Two protons and two neutrons in the 0f7/2 shell with an attraction in J = 6 pairs alone: bounds on the lowest I = 3, T = 0 level

Two protons and two neutrons occupy one j = 7/2 orbit, a finite basis of 16 states. In MeV,
H = −n₆,
where n_J counts the pairs of angular momentum J = 0, …, 7 (isospin 1 for even J, 0 for odd). The lowest level thus has as many J = 6 pairs as its quantum numbers permit. Bound E, the lowest of the two levels with total spin I = 3 and isospin T = 0.

After allowing for any numerical error, bounds are rounded outwards (lower ones down, upper ones up). Gaps and percentages come from the printed numbers.

⟨H⟩ depends only on the mean n_J ≥ 0, so minimizing it under any conditions that every state obeys bounds E from below. There are 4·3/2 = 6 pairs, so E ≥ 6·(−1) = −6. Written as a sum over pairs, T² fixes Y = n₀ + n₂ + n₄ + n₆ at T(T + 1)/2 + 3·4·2/8 = 3. Likewise I² fixes X = 2 n₁ + 6 n₂ + 12 n₃ + 20 n₄ + 30 n₅ + 42 n₆ + 56 n₇ at I(I + 1) + 4·2·j(j + 1) = 12 + 126 = 138. These sum rules give −3.00, at n₁ = 12/5, n₃ = 3/5 and n₆ = 3.

The square of the rank-k multipole operator (k = 2, …, 7) can't be negative. Recoupled into pairs, it is G_k = 4 + 2 Σ R_k(J) n_J ≥ 0, with R_k(J) = −8(−1)^J{7/2 7/2 J; 7/2 7/2 k} (a 6j symbol). The isovector one (k ≥ 1) is G′_k = 12 + 2 (Σ_(J even) − 3 Σ_(J odd)) R_k(J) n_J ≥ 0. The SO(5) quasi-spin Casimir gives n₀ = [(4 − v)(18 − v)/4 + t(t + 1)]/8 at seniority v and reduced isospin t. State counting allows (v, t) = (4, 0), so n₀ = 0.

Of these 14 inequalities the minimum violates two. Each step imposes the violated one that raises the bound most.
1. G₃ = 4 − (462 n₀ + 286 n₁ + 22 n₂ − 186 n₃ − 202 n₄ + 6 n₅ + 238 n₆ − 98 n₇)/231 is −1.58 there. Imposing G₃ ≥ 0 gives E ≥ −2.81, at n₁ = 12/7, n₂ = 4/21, n₃ = 9/7 and n₆ = 59/21. In its place, G′₂ (which was −1.8) would give −2.92.
Now all 14 hold. The linear program's multipliers give a certificate, in which no term after the first is negative in this sector. Using Σ n_J = 6,
H = −59/21 + (14/171) n₀ + (13/57) n₄ + (31/57) n₅ + (451/399) n₇ + (55/456) G₃ − (47/1197) (Y − 3) − (59/2394) (X − 138) ≥ −59/21.
Leaving out one group at a time, the linear program falls to −2.90 without the odd-rank G_k, and can spare seniority, the G′_k or the even-rank G_k.

Trial states in this sector bound E from above. One of greatest G₂, with n_J ≈ 0, 0.54, 1.20, 0.58, 1.50, 0.96, 0.30, 0.92, gives E ≤ −0.29. The best I = 3, T = 0 vector in 56 determinants (40 ms), with n_J ≈ 0, 0.72, 0, 1.45, 1.50, 0.78, 1.50, 0.05, gives E ≤ −1.49. The best vector's excess of 1.32 MeV over −2.81 comes from the certificate's terms (multiplier times value in the unrounded state), led by (55/456)·4.04 for G₃ (37%), (31/57)·0.778 for n₅ (32%), (13/57)·1.50 for n₄ (26%) and (451/399)·0.0505 for n₇ (4%). The other 1% is rounding.

For O of the form a†a†a† (T1) or a†a†a (T2), the three-body terms of O†O + OO† ≥ 0 cancel, which leaves 37 matrix conditions on the n_J, of size ≤ 8. Step 1 violates eleven, above all T2 at rank 1/2 and isospin 1/2. That one implies −79 n₀ − 36 n₁ + 20 n₂ + 98 n₃ + 154 n₄ + 38 n₅ − 56 n₆ + 68 n₇ ≥ 0, where step 1 has −89, and this cut alone gives −2.65. With all 37, a minimum (uncertified) has n_J ≈ 0, 1.22, 0.34, 1.53, 0.17, 0.24, 2.48, 0.00.
conditions | E ≥ | gap | time
sum rules | −3.00 | 151% | <1 ms
linear program | −2.81 | 132% | 2 ms
+ T1 | −2.81 | 132% | 20 ms
+ T2 | −2.49 | 100% | 50 ms
Gaps to the upper bound are shares of the 1 MeV spread of the pair energies. So −2.49 ≤ E ≤ −1.49 MeV, with the lower bound from the T2 row, whose own certificate isn't printed.

Adding ⟨H⟩ ≤ −1.49 and extremizing each n_J encloses its mean in the true lowest state.
J | linear program | + T1, T2
0 | 0.00 to 0.00 | 0.00 to 0.00
1 | 0.00 to 2.26 | 0.00 to 1.83
2 | 0.00 to 1.51 | 0.00 to 1.51
3 | 0.00 to 3.00 | 0.11 to 2.49
4 | 0.00 to 1.51 | 0.00 to 1.51
5 | 0.00 to 2.16 | 0.00 to 2.00
6 | 1.49 to 2.81 | 1.49 to 2.49
7 | 0.00 to 1.12 | 0.00 to 1.00